Concavity in a coupling for the quantum Fredrickson–Andersen model on a square

The bonds ⟨ij⟩ are 1–2, 1–4, 2–3, 3–4. Each site is 0 or 1 (excited, at energy δ), and at least one is excited. A site flips with amplitude −g times its number of excited neighbours. Bound the lowest eigenvalue E(δ) over the whole range given, and at its midpoint the ground-state mean O of dH/dδ, which is the number of excited sites.
  (a) g = 1; 6 ≤ δ ≤ 10
  (b) g = 1; 2 ≤ δ ≤ 4

Bounds are rounded outwards (lower ones down, upper ones up). Percentages come from the rounded numbers as printed.

(a) No off-diagonal element is positive, so by Perron–Frobenius some ground state is nonnegative and has every symmetry. Up to the site permutations (1 2 3 4) and (1 3), the amplitudes (with their weights) are ψ₁ on 1000 (4), ψ₂ on 1100 (4), ψ₃ on 1010 (2), ψ₄ on 1110 (4), ψ₅ on 1111 (1). The weight w counts the configurations that share an amplitude. H is symmetric for the squared norm Σ wψ², and ⟨H⟩ = Σ wψ(Hψ)/Σ wψ². On the amplitudes, H acts as
  (Hψ)₁ = δψ₁ − 2ψ₂
  (Hψ)₂ = −2ψ₁ + 2δψ₂ − 2ψ₄
  (Hψ)₃ = 2δψ₃ − 4ψ₄
  (Hψ)₄ = −2ψ₂ − 2ψ₃ + 3δψ₄ − 2ψ₅
  (Hψ)₅ = −8ψ₄ + 4δψ₅

For any positive ψ, the lowest level is a weighted average of the entry-by-entry ratios Hψ/ψ, as the overlap of ψ with that nonnegative ground state shows. So the least ratio is a lower bound (Barta). Barta's bound at the two ends:
  at δ = 6, ψ = (59, 19, 3, 4, 2) gives Hψ = (316, 102, 20, 24, 16) and E ≥ 316/59 ≥ 5.35
  at δ = 10, ψ = (25, 5, 1, 1, 1) gives Hψ = (240, 48, 16, 16, 32) and E ≥ 48/5 = 9.6
A minimum of linear functions is concave, so in between E lies above the chord through these bounds: E ≥ −1.025 + 1.0625δ.

The trial state (13, 3, 0, 0, 0) gives
  E ≤ [−312 − 312 + (676 + 72)δ]/(676 + 36) = (−624 + 748δ)/712,
so 7.475 ≤ E(8) ≤ 7.53. The midpoint's ground state is a trial state at both ends, so E(midpoint ± s) ≤ E(midpoint) ± sO. Thus (9.6 − 7.53)/2 ≤ O ≤ (7.53 − 5.35)/2, or 1.035 ≤ O ≤ 1.090. Numerically (uncertified) E(8) ≈ 7.513 and O ≈ 1.058, so the range is 5.2% of |O|.

(b) Now
  (Hψ)₁ = δψ₁ − 2ψ₂
  (Hψ)₂ = −2ψ₁ + 2δψ₂ − 2ψ₄
  (Hψ)₃ = 2δψ₃ − 4ψ₄
  (Hψ)₄ = −2ψ₂ − 2ψ₃ + 3δψ₄ − 2ψ₅
  (Hψ)₅ = −8ψ₄ + 4δψ₅

Barta's bound at the two ends:
  at δ = 2, ψ = (1, 1, 1, 1, 1) gives Hψ = (0, 0, 0, 0, 0) and E ≥ 0
  at δ = 4, ψ = (36, 17, 5, 6, 4) gives Hψ = (110, 52, 16, 20, 16) and E ≥ 55/18 ≥ 3.05
The chord gives E ≥ −3.05 + 1.525δ.

The trial state (13, 8, 4, 4, 3) gives
  E ≤ [−832 − 1088 − 128 − 480 − 96 + (676 + 512 + 64 + 192 + 36)δ]/(676 + 256 + 32 + 64 + 9) = (−2624 + 1480δ)/1037,
so 1.525 ≤ E(3) ≤ 1.76. The ends then give (3.05 − 1.76) ≤ O ≤ (1.76), or 1.290 ≤ O ≤ 1.760. Numerically E(3) ≈ 1.750 and O ≈ 1.450, so the range is 32% of |O|.